A moment hierarchy for spins 3/2 on a polyhedron of 8 triangles, 3 quadrilaterals and 6 pentagons

All 18 sites have spin s = 3/2. H = Σ J Sᵢ·Sⱼ over 33 bonds:
J = 1 on the path 1–2–…–18, 1–3, 1–13, 2–17, 4–6, 4–12, 5–7, 5–17, 6–11, 7–18, 8–10, 9–15, 11–14, 12–14, 13–16, 15–18, 16–18
It has 6.9×10¹⁰ states and 6 site symmetries. Enclose its ground-state energy E₀.

Bounds are rounded outwards (lower ones down, upper ones up). Gaps and percentages come from the printed bounds.

Luttinger–Tisza. As a matrix, J + diag(μ) ⪰ 0 for μ = 1.77 on {1,2,3,8,9,10}, 3.13 on {4,7,11,13,15,17} and 2.15 on {5,6,12,14,16,18}. Then H + ½Σ μSᵢ² is a sum of squares, and E₀ ≥ −½Σ μ s(s+1) = −½(6×1.77×3.75 + 6×3.13×3.75 + 6×2.15×3.75) ≥ −79.313. With s² instead, unentangled states have ⟨H⟩ ≥ −47.588.

Or split H into solvable pieces and their symmetry images, and add up the minima. S(A) sums the spins on the sites A:
  0.5 S₄·S(3,5,12) ≥ −0.5×(3/2)×(9/2 + 1) = −4.125 [6 images]
  0.5 S₄·S(3,6,12) ≥ −0.5×(3/2)×(9/2 + 1) = −4.125 [6 images]
  0.5 S(1,2,3)² ≥ 0.5×(1/2)×(3/2) = 0.375; likewise S(8,9,10)²
  0.25 S(4,5,6)² ≥ 0.25×(1/2)×(3/2) = 0.1875; likewise S(5,6,7)², S(11,12,14)², S(12,13,14)², S(15,16,18)² and S(16,17,18)²
Pairs in several pieces get their full J: 2×0.5 = 1 on 1–13, 4–5, 4–6, 4–12, 5–6 (and pairs equivalent by symmetry). Subtract the squares' s(s+1) terms, 7.5×3.75 = 28.125. So E₀ ≥ −6×4.125 − 6×4.125 + 2×0.375 + 6×0.1875 − 28.125 = −75.75. Luttinger–Tisza's optimum would make 0.5 S₄·S(3,6,12) ≈ −5.06, below its minimum.

Matrix-product states of spin 0 keeping 10, 30, 100 and 300 multiplets (41 s) certify E₀ ≤ −54.735, −56.966, −57.846 and −58.036. From below, minimize ⟨H⟩ over moments that obey ⟨O†O⟩ ≥ 0 for O in a growing span of operators, and two commutator conditions that any ground state meets. Quadratics are Sᵢ·Sⱼ, Sᵢ×Sⱼ and the symmetric traceless tensors SᵢᵃSⱼᵇ (also with i = j). Gaps are relative to the best trial energy, −58.036:
  the identity and the 18 spins, which is Luttinger–Tisza with the best μ (30 moments, <0.1 s): E₀ ≥ −79.216, gap 36%
  + quadratics on the 33 bonds (396 moments, 0.2 s): E₀ ≥ −61.266, gap 5.6%
  + quadratics on 90 pairs within distance 2 (1554 moments, 3 s): E₀ ≥ −60.482, gap 4.2%
  + quadratics on all 153 pairs (2052 moments, 10 s): E₀ ≥ −60.163, gap 3.7%
  + ⟨[H, Sᵢ·Sⱼ×Sₖ]⟩ = 0 (2052 moments, 10 s): E₀ ≥ −60.087, gap 3.5%
  + ⟨[O†, [H, O]]⟩ ≥ 0 (2052 moments, 29 s): E₀ ≥ −59.798, gap 3.0%
So −3.3222 ≤ E₀/18 ≤ −3.2242. Entanglement gains at least −47.588 + 58.036 = 10.448, and the enclosure's width, 1.762, is 17% of that.

The quadratics gain 19.053 in reaching −60.163. That bound falls to −62.078 (10% of the gain lost) without Sᵢ·Sⱼ, falls to −72.413 (64% of the gain lost) without Sᵢ×Sⱼ and falls to −60.203 (under 1% of the gain lost) without the tensors.

Uncertified mean ⟨Sᵢ·Sⱼ⟩ in the last relaxation (trial state in brackets), for 54 of the 153 pairs:
  distance 1: −1.56 (−1.49) on 6 pairs like 1–2, −2.33 (−2.44) on 6 pairs like 1–13, −0.96 (−0.39) on 6 pairs like 4–5, −2.34 (−2.44) on 6 pairs like 4–6, −2.52 (−2.47) on 6 pairs like 4–12, −0.50 (−0.88) on 3 pairs like 5–6
  distance 2: 0.70 (0.82) on 6 pairs like 1–4
  distance 3: −1.38 (−1.50) on 6 pairs like 1–5
  distance 4: 1.29 (1.50) on 6 pairs like 1–7
  distance 5: −1.65 (−1.70) on 3 pairs like 1–8
The pieces' gap of 31% arises as the trial state's unrounded correlations give 0.5 S₄·S(3,5,12) ≈ −2.6 against −4.125, 0.5 S₄·S(3,6,12) ≈ −3.68 against −4.125, 0.5 S(1,2,3)² ≈ 1.15 against 0.375 and 0.25 S(4,5,6)² ≈ 0.96 against 0.1875.

With ⟨H⟩ at most the trial energy, quadratics and commutators certify that in any ground state ⟨Sᵢ·Sⱼ⟩, averaged over the 6 pairs like 4–5, is in [−2.45, 0.53], which leaves its sign open. Likewise S(S+1) ≤ 18.8, so the total spin is at most 3.